Weighted clusters for the transverse-field Ising model on the breathing kagome lattice, J = (−0.2, 1), h = 0.4

Spins 1/2 with Pauli matrices X, Y, Z sit on the infinite breathing kagome lattice. Its 2D cell has three sites (A1 to A3), and A2(1,−1) is A2 shifted by (1,−1) cells. Each cell's six bonds form two symmetry classes:
class 1, J₁ = −0.2: A1–A2, A1–A3, A2–A3 (making triangles)
class 2, J₂ = 1: A1–A2(1,−1), A1–A3(0,−1), A2–A3(−1,0) (making triangles)
H = Σ J ZᵢZⱼ − h Σ Xᵢ counts each bond once, with h = 0.4. Bound the ground-state energy per site, e.

Bounds are rounded outwards (lower ones down, upper ones up). Unless stated otherwise, gaps and percentages come from the printed numbers.

Let z₁, z₂ be the means of ⟨ZZ⟩ over each class and x that of ⟨X⟩ over the sites. Then e = −0.2 z₁ + z₂ − 0.4 x. A site's X term anticommutes with its half of its bonds, of norm 1.2. Their squares add, so e ≥ −√(0.4² + 1.2²) ≥ −1.2650.

Any state bounds e from above. These repeat a unit along the given cell vectors, perhaps with commuting or disjoint gates on top, so that interval arithmetic can evaluate them on the infinite lattice.
optimized unit | repeated by | e ≤
nine unentangled spins | (1,1) (1,−2) | −0.6453
nine spins with 18 commuting gates exp(−iθSᶻSᶻ), one a bond, in local axes | (1,1) (1,−2) | −0.6714
one 15-site and one 3-site cluster | (3,−3) (1,1) | −0.6712
one 15-site and one 3-site cluster joined by three 4-site and one 3-site gate | (3,−3) (1,1) | −0.6765

For Anderson's cluster bound, spread one cell's total couplings, −0.6 for z₁, 3 for z₂ and −1.2 for x, over the matching terms in a cluster, to make an operator W. Averaged over its symmetry copies, ⟨W⟩ = 3e in the ground state, so e ≥ λ/3 for its lowest eigenvalue λ. The weights can be tuned, and other terms added with weights that cancel over equivalent places, since neither changes that average. These are five of 38 clusters tried with tuned weights, each the best trade-off of bound and simplicity in its size range, except III, picked as a weaker contrast:
I, a class-2 triangle with three of its six neighbours: A1, A3(0,−1), A2(1,−1), A2, A3, A1(0,−1)
II, a class-2 triangle with five of its six neighbours: A1, A3(0,−1), A2(1,−1), A2, A3, A1(0,−1), A2(0,−1), A1(1,−1)
III, a class-1 triangle with its six neighbours: A1, A2, A3, A1(0,1), A2(1,0), A3(−1,0), A3(0,−1), A1(−1,1), A2(1,−1)
IV, A1 with its four neighbours and six further sites: A1, A2, A3, A3(0,−1), A2(1,−1), A2(0,−1), A3(1,−1), A1(0,−1), A1(1,−1), A3(−1,−1), A2(2,−1)
V, a hexagon with its six neighbours: A1, A2, A3(−1,0), A1(−1,0), A2(0,−1), A3(0,−1), A1(−1,1), A2(1,−1), A3(−1,−1), A3, A1(0,−1), A2(−1,0)

The table has certified lower bounds on e, with the number of free weights in brackets. The gap is from a row's best bound to the best trial state's energy, relative to that energy's magnitude, 0.6765.
cluster | sites | bonds by class | equal weights | tuned weights | added pair terms | added three-site terms | gap | seconds
I | 6 | 4+3 | −0.7290 | −0.7024 (10) | −0.6958 (32) | −0.6947 (98) | 2.7% | 0.4
II | 8 | 7+3 | −0.7297 | −0.6946 (15) | −0.6916 (70) | not run | 2.2% | 3
III | 9 | 3+9 | −0.7516 | −0.6981 (2) | −0.6917 (4) | −0.6913 (6) | 2.2% | 0.4
IV | 11 | 9+5 | −0.9114 | −0.6917 (11) | −0.6899 (56) | not run | 2.0% | 9
V | 12 | 9+9 | −0.7081 | −0.6916 (4) | −0.6873 (14) | not run | 1.6% | 6
On V, tuned weights close 52% of the gap from −0.7081 and added pair terms 14%.

Number the sites of IV from 1 to 11. Each row's terms share its weight evenly.
for | terms | equal weight | mean in a ground state of that W | tuned weight
z₁ | 1–2, 1–3 | −2/15 | 0.466 | −0.23
z₁ | 2–3 | −1/15 | 0.441 | 0.04
z₁ | 4–6, 5–7 | −2/15 | 0.787 | −0.24
z₁ | 4–8, 5–9 | −2/15 | 0.634 | −0.24
z₁ | 6–8, 7–9 | −2/15 | 0.685 | 0.07
z₂ | 1–4, 1–5 | 1.2 | −0.201 | 2
z₂ | 4–5 | 0.6 | −0.586 | 1
z₂ | 6–10, 7–11 | 1.2 | −0.960 | 0
x | 1 | −6/55 | 0.712 | −0.37
x | 2, 3 | −12/55 | 0.839 | −0.02
x | 4, 5 | −12/55 | 0.457 | −0.76
x | 6, 7 | −12/55 | 0.224 | −0.03
x | 8, 9 | −12/55 | 0.701 | −0.02
x | 10, 11 | −12/55 | 0.248 | 0
Equal weights let z₂ be −0.960 on 6–10 but −0.201 on the equivalent 1–4. Tuning gives these two terms the weights 0 and 1.0, and both means become −0.318 in a mixture of the tuned W's lowest states. With these rounded weights, interval Cholesky factorization proves W ≥ −2.0757, so e ≥ −0.6919. The table's −0.6917 comes from a separate certificate, with the weights tuned to seven decimals.

That optimum still tells apart operators that the lattice makes equivalent. Added terms equalize the sets (a) and (b) in turn, each the best of up to four tried, using five of the 45 further free weights.
set | added terms | mean just before its turn | weight
(a) | Y₁Y₄, Y₁Y₅ | 0.275 | 0.0346
(a) | Y₄Y₅ | 0.275 | −0.0034
(a) | Y₆Y₁₀, Y₇Y₁₁ | 0.068 | −0.0312
(b) | Z₁Z₉, Z₁Z₈ | −0.279 | −0.0188
(b) | Z₂Z₅, Z₃Z₄ | −0.255 | −0.0007
(b) | Z₄Z₇, Z₅Z₆ | −0.244 | 0.0004
(b) | Z₅Z₁₁, Z₄Z₁₀ | −0.190 | 0.0191
The 14 earlier weights are now −0.1843, 0.0362, −0.271, −0.2357, 0.0548, 2.0074, 1.0075, −0.0149, −0.3259, −0.0007, −0.7787, −0.0626, −0.0298, −0.0023. With this rounding, W ≥ −2.0724, so e ≥ −0.6908, a gain of 0.0011. With unrounded weights, the two steps bring 67% and 33% of the gain. The table's −0.6899 comes from a separate certificate, with all 56 free weights tuned to seven decimals.

The best lower bound is the table's entry for V with added pair terms, whose certificate isn't printed. So −0.6873 ≤ e ≤ −0.6765, which is 0.0312 to 0.0420 below the unentangled state's −0.6453. Diagonalizing 12 sites with periods (2,−2) (1,1) gives an uncertified −0.6808.
uncertified mean | optimum of cluster V | best trial state | difference × coefficient in e
z₁ | 0.5487 | 0.5504 | −0.0003
z₂ | −0.3174 | −0.3168 | 0.0006
x | 0.6504 | 0.6240 | 0.0106
The last column adds up to 0.0109, which differs from cluster V's gap of 0.0108 owing to rounding.

Retuning cluster IV, without added terms, at other values of h gives these bounds, beside its uncertified means:
h | e ≥ | z₁ | z₂ | x
0 | −0.5334 | 1.00 | −0.33 | 0.00
0.2 | −0.5788 | 0.80 | −0.33 | 0.44
0.6 | −0.8361 | 0.37 | −0.30 | 0.78
0.8 | −0.9988 | 0.25 | −0.27 | 0.84
1.2 | −1.3520 | 0.14 | −0.23 | 0.91
Used as a trial state at another h, the original ground state has energy e + (−x)(h − 0.4), which can't be below that row's bound. Since e ≤ −0.6765, h = 0.6 gives x ≤ (−0.8361 + 0.6765)/(−0.2) ≤ 0.798 and h = 0.2 gives x ≥ (−0.5788 + 0.6765)/0.2 ≥ 0.488.